Weighted clusters for the SU(6) Heisenberg model on the dice lattice

SU(6) spins, each with six colours, sit on the infinite dice lattice (the dual of the tiling 3.6.3.6). Its 2D cell has three sites (A, B1, B2), and B1(1,0) is B1 shifted by (1,0) cells. Each cell's six bonds are equivalent, with J = 1: A–B1, A–B1(1,0), A–B1(0,1), A–B2, A–B2(−1,0), A–B2(0,−1).
H = Σ J Pᵢⱼ counts each bond once. Pᵢⱼ swaps two sites' colours. Bound the ground-state energy per site, e.

Bounds are rounded outwards (lower ones down, upper ones up), and a tiny safety margin can shift even round values. Unless stated otherwise, gaps and percentages come from the printed numbers.

Let p be the mean of ⟨P⟩ over the bonds. Then e = 2p. The contents of Young diagrams with at most six rows show 6p ≥ −5 on a six-arm star (A, B1, B2, B1(1,0), B1(0,1), B2(−1,0), B2(0,−1)). Multiplying by 1/3 gives e ≥ −1.6667.

Any state bounds e from above. These repeat a unit along the given cell vectors, perhaps with commuting or disjoint gates on top, so that interval arithmetic can evaluate them on the infinite lattice.
optimized unit | repeated by | e ≤
three unentangled spins | (1,0) (0,1) | 10⁻⁶
one 6-site cluster | (1,0) (1,−2) | −0.8333
two 6-site clusters joined by four 2-site gates | (2,−2) (1,1) | −0.8438

For Anderson's cluster bound, spread one cell's total coupling, 6 for p, over the matching terms in a cluster, to make an operator W. Averaged over its symmetry copies, ⟨W⟩ = 3e in the ground state, so e ≥ λ/3 for its lowest eigenvalue λ. The weights can be tuned, and other terms added with weights that cancel over equivalent places, since neither changes that average. These are four of 27 clusters tried with tuned weights, each the best trade-off of bound and simplicity in its size range, except III, picked as a weaker contrast:
I, A with two of its six neighbours: A, B2(−1,0), B2(0,−1)
II, A with its six neighbours: A, B1, B2, B1(1,0), B1(0,1), B2(−1,0), B2(0,−1)
III, B1 with its three neighbours and three further sites: B1, A, A(−1,0), A(0,−1), B2, B2(−2,0), B2(0,−2)
IV, A with its six neighbours and two further sites: A, B1, B2(−1,0), B2(0,−1), B2, B1(1,0), B1(0,1), A(−1,0), A(0,−1)

The table has certified lower bounds on e, with the number of free weights in brackets. The gap is from a row's best bound to the best trial state's energy, relative to 1.1771, that state's depth below the infinite-temperature energy 1/3.
cluster | sites | bonds | equal weights | tuned weights | added pair terms | added three-site terms | gap | seconds
I | 3 | 2 | −2.0001 | none free | none free | not run | 98% | <0.1
II | 7 | 6 | −1.6667 | none free | none free | none free | 70% | 0.1
III | 7 | 6 | −1.8727 | −1.8667 (1) | none free | none free | 87% | 0.3
IV | 9 | 10 | −1.5502 | −1.4808 (5) | −1.4530 (14) | not run | 52% | 1
On IV, tuned weights close 9.8% of the gap from −1.5502 and added pair terms 3.9%.

Number the sites of IV from 1 to 9. Each row's terms share its weight evenly.
for | terms | equal weight | mean in a ground state of that W | tuned weight
p | 1–2 | 0.6 | −0.402 | 1.19
p | 1–3, 1–4 | 1.2 | −0.685 | 1.6
p | 1–5 | 0.6 | −0.757 | 0.62
p | 1–6, 1–7 | 1.2 | −0.757 | 1.25
p | 2–8, 2–9 | 1.2 | −0.971 | 0.74
p | 3–8, 4–9 | 1.2 | −0.882 | 0.6
Equal weights let p be −0.971 on 2–8 but −0.402 on the equivalent 1–2. Tuning gives these two terms the weights 0.37 and 1.2, and both means become −0.740 in a mixture of the tuned W's lowest states. For the Young diagrams [2,2,2,1,1,1], [3,2,1,1,1,1], [4,1,1,1,1,1], [2,2,2,2,1], [3,3,1,1,1], W's lowest levels are −4.4432, −4.4262, −4.3858, −3.9099, −3.8281, and no other sector goes below the least of them. With these rounded weights, interval Cholesky factorization proves W ≥ −4.4432, so e ≥ −1.4811. The table's −1.4808 comes from a separate certificate, with the weights tuned to seven decimals.

That optimum still tells apart operators that the lattice makes equivalent. Added terms equalize the sets (a), (b) and (c) in turn, each the best of up to four tried, using six of the nine further free weights.
set | added terms | mean just before its turn | weight
(a) | P on 2–6, 2–7 | −0.105 | 0.081
(a) | P on 3–4 | −0.356 | 0.026
(a) | P on 3–5, 4–5 | −0.323 | −0.078
(a) | P on 6–7 | −1.000 | −0.029
(b) | P on 1–8, 1–9 | −0.167 | 0.127
(b) | P on 8–9 | −0.571 | −0.127
(c) | P on 2–3, 2–4 | −0.476 | 0.095
(c) | P on 3–7, 4–6 | −0.408 | 0.006
(c) | P on 5–6, 5–7 | −0.747 | −0.101
The six earlier weights are now 1.012, 1.25, 0.837, 1.27, 1.315, 0.316. With this rounding, W ≥ −4.3656, so e ≥ −1.4552, a gain of 0.0259. With unrounded weights, the three steps bring 51%, 26% and 23% of the gain. The table's −1.4530 comes from a separate certificate, with all 14 free weights tuned to seven decimals.

The best lower bound is the table's entry for IV with added pair terms, whose certificate isn't printed. So −1.4530 ≤ e ≤ −0.8438, which is 0.8438 to 1.4530 below the unentangled state's 0.